LiHe⁴⁺ at a bond length of 2: a lower bound from the local energy, built term by term

An electron moves around two fixed nuclei on the z axis: A, of charge 3, at z = −1, and B, of charge 2, at z = 1. Its distances are a from A and b from B. E is the ground-state energy. In atomic units, without the constant Coulomb energy between A and B,
  H = −∇²/2 + V, with V = −3/a − 2/b.
A large variational calculation gives E ≈ −5.50937 (computed), and the continuum starts at 0. The task is to prove a lower bound without a basis set.

Use the prolate spheroidal coordinates λ = (a + b)/2 and μ = (a − b)/2, and let p = λ² − μ², so that λ ≥ 1, −1 ≤ μ ≤ 1 and V = μ/p − 5λ/p. The lowest state is unique and has no nodes, so it is a function of λ and μ. With Δ = ∇²,
  |∇λ|² = (λ² − 1)/p, |∇μ|² = (1 − μ²)/p, ∇λ·∇μ = 0, Δλ = 2λ/p, Δμ = −2μ/p.

The local energy of φ = exp(−S) is
  W = Hφ/φ = V + ΔS/2 − |∇S|²/2.
For any state ψ of this form, integration by parts gives ⟨ψ|H − W|ψ⟩ = ∫|∇ψ − ψ∇φ/φ|²/2 ≥ 0, so E ≥ inf W (Barta's inequality). Here S must be finite inside the region. It may have cusps, but no kink across a surface, which would add a delta function to W. W is concave in the coefficients of S, so optimizing them is a convex problem with one constraint for each configuration, and only a few constraints are active. Adding a multiple of f to S changes W at the rate Δf/2 − ∇S·∇f. It can raise the best bound by at most its coefficient times the sum of these rates, weighted by the active constraints' Lagrange multipliers. Limits are for ε → 0⁺. Where W diverges, the constraint is that its leading coefficient is not negative, and the rates are those of that coefficient. The rates use the printed coefficients. Multipliers and optimized values are only computed. The multipliers add up to 1, apart from those where W diverges, and negligible ones are left out. “Proved” means that W ≥ the bound, with its denominators cleared, was verified rigorously for all configurations by Bernstein subdivision. Proved bounds are rounded down, and the gaps and their percentages come from the bounds and E as printed.

Start with S = αλ + βμ, for which
  W = −α²(λ² − 1)/(2p) − β²(1 − μ²)/(2p) + (α − 5)λ/p + (1 − β)μ/p.
With β = 1 and α = 5, E ≥ −12.5 is proved, which leaves a gap of 7.0 to the computed E.
At the optimum, the active constraints are:
  (1) λ = 1.5, μ = 1 (on the axis, 0.50 from B): W = −α²/2 + 6α/5 − 4β/5 − 26/5, multiplier 1
  (2) λ = 1, μ = ε − 1 (at A): εW → α/2 + β/2 − 3, multiplier 4.6
  (3) λ = 1 + ε, μ = 1 (at B): εW → α/2 − β/2 − 2, multiplier 3
Constraint (1) lies on μ = 1, where
  W = −α²/2 + (1 − β)/(λ² − 1) + (α − 5)λ/(λ² − 1).

Each new term comes from a scan of simple ones, with constants sized from the variational wave function. Every candidate in turn is added, with all the coefficients roughly optimized, and one is picked by how much of the gap it closes, with a penalty for a long Δf. The other candidates shown are sampled afterwards, favouring those that gain, but leaving out any that beat it or nearly tie. Pairs of the candidates shown are tried too, though some may be skipped. A pair is kept only if it looks clearly better than those tried that include the term picked and have no tiny coefficient. The search also tries dropping a term that it added earlier, or changing any constant in it. These tries are reported only when they are adopted.

Round 1. About 40 candidates are tried for a term γf, including these:
  f = μ², Δf = 2(1 − 3μ²)/p.
  f = 1/λ, Δf = −2/(λ³p).
  f = λμ, Δf = 0.
  f = ln(2 + μ²), Δf = (2(1 − 3μ²)/(2 + μ²) + 4(μ⁴ − μ²)/(2 + μ²)²)/p.
  f = ln(1.5 − μ), Δf = (2μ/(1.5 − μ) − (1 − μ²)/(1.5 − μ)²)/p.
With all the coefficients optimized again:
  f | rates at (1), (2), (3) | weighted sum | best γ | bound
  μ² | −1.6, −1, −1 | −9.2 | −0.97 | −5.9
  1/λ | 2.0, −0.5, −0.5 | −1.8 | no gain (meaning under about 1% of what is left to gain)
  λμ | −5, 0, 0 | −5 | no gain
  ln(2 + μ²) | −0.53, −0.33, −0.33 | −3.0 | −2.9 | −5.7
  ln(1.5 − μ) | 1.6, −0.2, 1 | 3.7 | 3.4 | −5.6
Keep ln(1.5 − μ), so that S = αλ + βμ + γ ln(1.5 − μ).
With γ = 3.4, β = 4.33 and α = 3.1, E ≥ −5.622 is proved, which leaves a gap of 0.11.
At the optimum, the active constraints are:
  (1) λ = 1.174, μ = −0.85 (0.32 from A): multiplier 0.92
  (2) λ = 1.175, μ = 0.83 (0.35 from B): multiplier 0.08

Round 2. About 35 candidates are tried for a term δf, including these:
  f = μ⁶, Δf = 6(5μ⁴ − 7μ⁶)/p.
  f = ln(2 + μ), Δf = ((μ² − 1)/(2 + μ)² − 2μ/(2 + μ))/p.
  f = λ², Δf = 2(3λ² − 1)/p. It makes ε²W → −2δ² at λ = 1/ε + 1, μ = 0, so δ = 0.
  f = λμ², Δf = 2(λ − 2λμ²)/p.
  f = ln(0.5 + λ), Δf = (2λ/(0.5 + λ) − (λ² − 1)/(0.5 + λ)²)/p.
  f = ln(0.2 + μ²), Δf = (2(1 − 3μ²)/(0.2 + μ²) + 4(μ⁴ − μ²)/(0.2 + μ²)²)/p.
  f = μ⁴, Δf = 4(3μ² − 5μ⁴)/p.
With all the coefficients optimized again:
  f | rates at (1), (2) | weighted sum | best δ | bound
  μ⁶ | 3.1, 1.2 | 2.9 | 0.014 | −5.586
  ln(2 + μ) | −0.094, −0.33 | −0.11 | −0.43 | −5.581
  λμ² | 0.35, −1.2 | 0.23 | 0.079 | −5.608
  ln(0.5 + λ) | −0.10, −0.10 | −0.1 | −0.31 | −5.589
  ln(0.2 + μ²) | −0.40, −1.9 | −0.52 | −0.13 | −5.558
  μ⁴ | 1.6, −0.12 | 1.5 | 0.036 | −5.576
Keep ln(0.2 + μ²), so that S = αλ + βμ + γ ln(1.5 − μ) + δ ln(0.2 + μ²).
With δ = −0.13, γ = 2.66, β = 3.8 and α = 3.08, E ≥ −5.559 is proved, which leaves a gap of 0.050.
At the optimum, the active constraints are:
  (1) λ = 1.175, μ = −0.87 (0.31 from A): multiplier 0.84
  (2) λ = 1.176, μ = −0.24 (0.94 from A): multiplier 0.15
  (3) λ = 1.179, μ = 0.87 (0.31 from B): multiplier 0.01

Round 3. About 30 candidates are tried for a term ηf, including these:
  f = 1/λ.
  f = λ². It makes ε²W → −2η² at λ = 1/ε + 1, μ = 0, so η = 0.
  f = ln(1.2 + μ), Δf = ((μ² − 1)/(1.2 + μ)² − 2μ/(1.2 + μ))/p.
  f = μ⁴.
  f = ln(1 + λ), Δf = 1/(λ² − μ²).
  f = μ/λ, Δf = −2(μ/λ³ + μ/λ)/p.
With all the coefficients optimized again:
  f | rates at (1), (2), (3) | weighted sum | best η | bound
  1/λ | 0.37, 0.18, 0.40 | 0.34 | 0.082 | −5.532
  ln(1.2 + μ) | −1.0, −2.1, −0.59 | −1.2 | −0.0046 | −5.554
  μ⁴ | 1.1, 0.33, −1.2 | 0.96 | 0.0086 | −5.552
  ln(1 + λ) | −0.063, −0.032, −0.081 | −0.059 | −0.52 | −5.527
  μ/λ | −0.10, −1.4, −0.60 | −0.3 | −0.056 | −5.547
Keep ln(1 + λ), so that S = αλ + βμ + γ ln(1.5 − μ) + δ ln(0.2 + μ²) + η ln(1 + λ).
With η = −0.52, δ = −0.13, γ = 2.65, β = 3.786 and α = 3.324, E ≥ −5.5269 is proved, which leaves a gap of 0.018.
At the optimum, the active constraints are:
  (1) λ = 1.163, μ = −0.87 (0.29 from A): multiplier 0.8
  (2) λ = 1.152, μ = −0.24 (0.91 from A): multiplier 0.15
  (3) λ = 1/ε + 1, μ = 0 (far away, in the midplane): W → −α²/2, multiplier 0.04
  (4) λ = 1.163, μ = 0.87 (0.29 from B): multiplier 0.01
Constraint (3) lies on λ = 1/ε + 1, where
  W → −α²/2.

Round 4. About 20 candidates are tried for a term ζf, including these:
  f = ln(λ² + μ²), Δf = 2(2 + λ² + μ²)/(λ² + μ²)².
  f = 1/λ.
  f = μ³, Δf = 6(μ − 2μ³)/p.
  f = μ⁴/λ², Δf = 6(2μ²/λ² − μ⁴/λ⁴ − 3μ⁴/λ²)/p.
  f = ln(0.2 + λ + μ), Δf = (2(λ − μ)/(0.2 + λ + μ) + (μ² − λ²)/(0.2 + λ + μ)²)/p.
  f = μ²/(3 + λ), Δf = (2(1 − 3μ²)/(3 + λ) − 2λμ²/(3 + λ)² + 2μ²(λ² − 1)/(3 + λ)³)/p.
With all the coefficients optimized again:
  f | rates at (1), (2), (3), (4) | weighted sum | best ζ | bound
  ln(λ² + μ²) | −0.11, 1.1, 0, −0.87 | 0.068 | no gain
  1/λ | 0.28, 0.083, 0, 0.28 | 0.24 | 0.0033 | −5.5258
  μ³ | −0.44, −0.82, 0, −1.6 | −0.49 | −0.021 | −5.5193
  μ⁴/λ² | 1.3, 0.26, 0, −0.49 | 1.1 | 0.0018 | −5.5252
  ln(0.2 + λ + μ) | −1.2, −1.8, 0, −0.58 | −1.2 | −0.00096 | −5.5257
  μ²/(3 + λ) | −0.016, 0.37, 0, −0.40 | 0.039 | 0.049 | −5.5260
Keep μ³, so that S = αλ + βμ + γ ln(1.5 − μ) + δ ln(0.2 + μ²) + η ln(1 + λ) + ζμ³.
With ζ = −0.021, η = −0.522, δ = −0.1, γ = 2.87, β = 3.984 and α = 3.322, E ≥ −5.5197 is proved, which leaves a gap of 0.010.
At the optimum, the active constraints are:
  (1) λ = 1.163, μ = −0.77 (0.39 from A): multiplier 0.661
  (2) λ = 1.16, μ = −1 (on the axis, 0.16 from A): multiplier 0.18
  (3) λ = 1.16, μ = −0.3 (0.86 from A): multiplier 0.11
  (4) λ = 1/ε + 1, μ = 0 (far away, in the midplane): W → −α²/2, multiplier 0.04
  (5) λ = 1.17, μ = 0.85 (0.32 from B): multiplier 0.009
Constraint (2) lies on μ = −1, where
  W = ηλ/((1 + λ)(λ² − 1)) − η/(2(1 + λ)²) + (15β − 6γ − 25δ + 45ζ − 15)/(15(λ² − 1)) + (α − 5)λ/(λ² − 1) − (α + η/(1 + λ))²/2.

Round 5. About 20 candidates are tried for a term κf, including these:
  f = μ⁴.
  f = μ/λ.
  f = ln(1.2 + μ).
  f = 1/λ.
  f = μ⁴/λ².
With all the coefficients optimized again:
  f | rates at (1), (2), (3), (4), (5) | weighted sum | best κ | bound
  μ⁴ | 2.87, −11.6, 0.568, 0, −0.672 | −0.13 | −0.020 | −5.5175
  μ/λ | −0.62, 2.1, −1.4, 0, −0.61 | −0.19 | −0.0014 | −5.5191
  ln(1.2 + μ) | −2.68, 14.5, −2.27, 0, −0.554 | 0.58 | 0.0020 | −5.5186
  1/λ | 0.22, 0.44, 0.12, 0, 0.32 | 0.24 | 0.0035 | −5.5185
  μ⁴/λ² | 2.34, −7.30, 0.425, 0, −0.0475 | 0.28 | no gain
Keep μ⁴, so that S = αλ + βμ + γ ln(1.5 − μ) + δ ln(0.2 + μ²) + η ln(1 + λ) + ζμ³ + κμ⁴.
With κ = −0.02, ζ = −0.071, η = −0.523, δ = −0.072, γ = 3.08, β = 4.1853 and α = 3.322, E ≥ −5.5179 is proved, which leaves a gap of 0.0085.

In all, S = 3.322λ + 4.1853μ + 3.08 ln(1.5 − μ) − 0.072 ln(0.2 + μ²) − 0.523 ln(1 + λ) − 0.071μ³ − 0.02μ⁴
gives E ≥ −5.5179. The gap is 0.12% of the first one, and 0.15% of the binding energy. Optimized, all the terms give −5.5175, and leaving out one that was added earlier would give:
  without ln(1.5 − μ): −5.74
  without ln(0.2 + μ²): −5.539
  without ln(1 + λ): −5.549
  without μ³: −5.5204